Bounds from concavity in the two-orbital Kanamori model on the zigzag ladder at n = 11/4

Spin-½ electrons move on an infinite one-dimensional lattice. Each site i also has a second orbital, labelled i′. The bonds are of two types:
  α (first neighbours): j–(j+1)
  β (second neighbours): j–(j+2)
Each site has four bonds.

  H = Σ_bonds [−t T_ij − t′ T_i′j′] + Σ_sites [U d_i + U₂ d_i′ + U′ n_i n_i′ − J_H(2 S_i·S_i′ + (1/2) n_i n_i′ − P_ii′)],

with T_ij = Σ_σ (c†_iσ c_jσ + h.c.), n_i = n_i↑ + n_i↓, d_i = n_i↑ n_i↓, S_i the spin at i and P_ij = c†_i↑ c†_i↓ c_j↓ c_j↑ + h.c. Here t = 1, t′ = 0.5, U = 2, U₂ = 2, U′ = 1 and J_H = 0.5. There are n = 11/4 electrons per site, and e is the ground-state energy per site. What do energy bounds at other values of U₂ prove about w = ⟨∂H/∂U₂⟩ per site, in any ground state at U₂ = 2?

Bounds on e and w are rounded outwards (lower ones down, upper ones up). Gaps come from the printed numbers.

Here w = ⟨d_i′⟩, averaged over equivalent terms. The ground state at U₂ = 2 is a trial state at any other U₂, so e(U₂) ≤ e(2) + (U₂ − 2)w. A lower bound at a larger U₂ therefore limits w from below, and one at a smaller U₂ from above.

Lower bounds come from Anderson's argument. In a symmetry-averaged state equivalent terms have equal means, so one cell of H − μ Σ (n_i + n_i′) has the same mean as any cluster operator h with the same total coefficient for each type of term. That mean is at least the lowest level of h over all particle numbers, or the sum of these if several clusters share h. The coefficients are optimized on the sites 0 1 (I) and 0 2 (II), and then on 0 1 2 3, there with T_ij and S_i·S_j allowed on further pairs, in 8 s a point. Upper bounds are from matrix-product states of bond dimension up to 56. The gap between the two is given relative to the energy that the upper bound gains over uncorrelated sites, filled at random so as to minimize just the on-site terms.

At U₂ = 2, with sites numbered from 1 as listed, the coefficients on two sites, at μ = 4.767, round to
  h on I = −T_12 − 0.5 T_1′2′ + 0.25(P_11′ + P_22′)/2 − 0.5(S_1·S_1′ + S_2·S_2′)/2 + (d_1 + d_2)/2 + (d_1′ + d_2′)/2 + 0.375(n_1 n_1′ + n_2 n_2′)/2 − 2.383(n_1 + n_2)/2 − 2.383(n_1′ + n_2′)/2.
  h on II = −T_12 − 0.5 T_1′2′ + 0.25(P_11′ + P_22′)/2 − 0.5(S_1·S_1′ + S_2·S_2′)/2 + (d_1 + d_2)/2 + (d_1′ + d_2′)/2 + 0.375(n_1 n_1′ + n_2 n_2′)/2 − 2.384(n_1 + n_2)/2 − 2.384(n_1′ + n_2′)/2.
With 0, 1, 2, … electrons the lowest levels are about 0.00, −2.19, −4.15, −5.66, −6.95, −7.169, −7.169, −6.72, −6.03 on I; 0.00, −2.19, −4.15, −5.66, −6.95, −7.171, −7.172, −6.72, −6.04 on II. The proved minima give e ≥ −7.1688 − 7.1716 + 4.767 × 2.75 ≥ −1.232. A separate certificate, not shown, has less rounded coefficients, and its own minima over all particle numbers give −1.231.

At U₂ = 4, the coefficients on two sites, at μ = 6.091, round to
  h on I = −T_12 − 0.5 T_1′2′ + 0.25(P_11′ + P_22′)/2 − 0.5(S_1·S_1′ + S_2·S_2′)/2 + (d_1 + d_2)/2 + 2(d_1′ + d_2′)/2 + 0.375(n_1 n_1′ + n_2 n_2′)/2 − 3.046(n_1 + n_2)/2 − 3.045(n_1′ + n_2′)/2.
  h on II = −T_12 − 0.5 T_1′2′ + 0.25(P_11′ + P_22′)/2 − 0.5(S_1·S_1′ + S_2·S_2′)/2 + (d_1 + d_2)/2 + 2(d_1′ + d_2′)/2 + 0.375(n_1 n_1′ + n_2 n_2′)/2 − 3.045(n_1 + n_2)/2 − 3.046(n_1′ + n_2′)/2.
The levels are about 0.00, −2.52, −4.81, −6.65, −8.11, −8.325, −8.325, −8.03, −7.68 on I; 0.00, −2.52, −4.81, −6.65, −8.11, −8.326, −8.325, −8.03, −7.68 on II. The proved minima give e ≥ −8.3254 − 8.3256 + 6.091 × 2.75 ≥ 0.099.

The table's other lower bounds, including all those on 4 sites, come from separate certificates that are not shown. Unless stated otherwise, what follows uses the better lower bound in each row.
U₂ | lower bound, 2 sites | lower bound, 4 sites | upper bound | uncorrelated sites | gap
0 | −2.732 | −0.679 | – | – | –
0.5 | −2.355 | −0.206 | – | – | –
1 | −1.981 | 0.154 | 0.709 | 2.000 | 43%
1.5 | −1.606 | 0.482 | – | – | –
2 | −1.231 | 0.786 | 1.435 | 2.750 | 49%
3 | −0.483 | 1.340 | – | – | –
4 | 0.099 | 1.680 | 2.079 | 2.750 | 59%
6 | 0.804 | 1.896 | – | – | –
8 | 0.977 | 1.969 | – | – | –

The chords from U₂ = 2 are:
  to 0: w ≤ (1.435 + 0.679)/2 ≤ 1.057
  to 0.5: w ≤ (1.435 + 0.206)/1.5 ≤ 1.094
  to 1: w ≤ (1.435 − 0.154) ≤ 1.281
  to 1.5: w ≤ (1.435 − 0.482)/0.5 ≤ 1.906
  to 3: w ≥ (1.340 − 1.435) ≥ −0.095
  to 4: w ≥ (1.680 − 1.435)/2 ≥ 0.122
  to 6: w ≥ (1.896 − 1.435)/4 ≥ 0.115
  to 8: w ≥ (1.969 − 1.435)/6 ≥ 0.089
So 0.122 ≤ w ≤ 1.057, from U₂ = 4 and 0. The trial state has 0.540 (uncertified). With two sites the range is −0.077 to 2.084. The short chord to 3 is not the best, and over so small a step the gap 0.649 amounts to 0.65 in w.

At U₂ = 1 the best chords go to 4 and 0: w ≥ (1.680 − 0.709)/3 ≥ 0.323 and w ≤ (0.709 + 0.679) ≤ 1.388, against 0.992 in the trial state.
At U₂ = 4 the best chords go to 8 and 1.5: w ≥ (1.969 − 2.079)/4 ≥ −0.028 and w ≤ (2.079 − 0.482)/2.5 ≤ 0.639, against 0.039 in the trial state.
These two ranges overlap, so they do not prove that w changes at all. Concavity also fills in the table: e(2.5) is at least the average of 0.786 and 1.340, so at least 1.063, and at most 1.435 + 0.5 × (1.057) ≤ 1.964.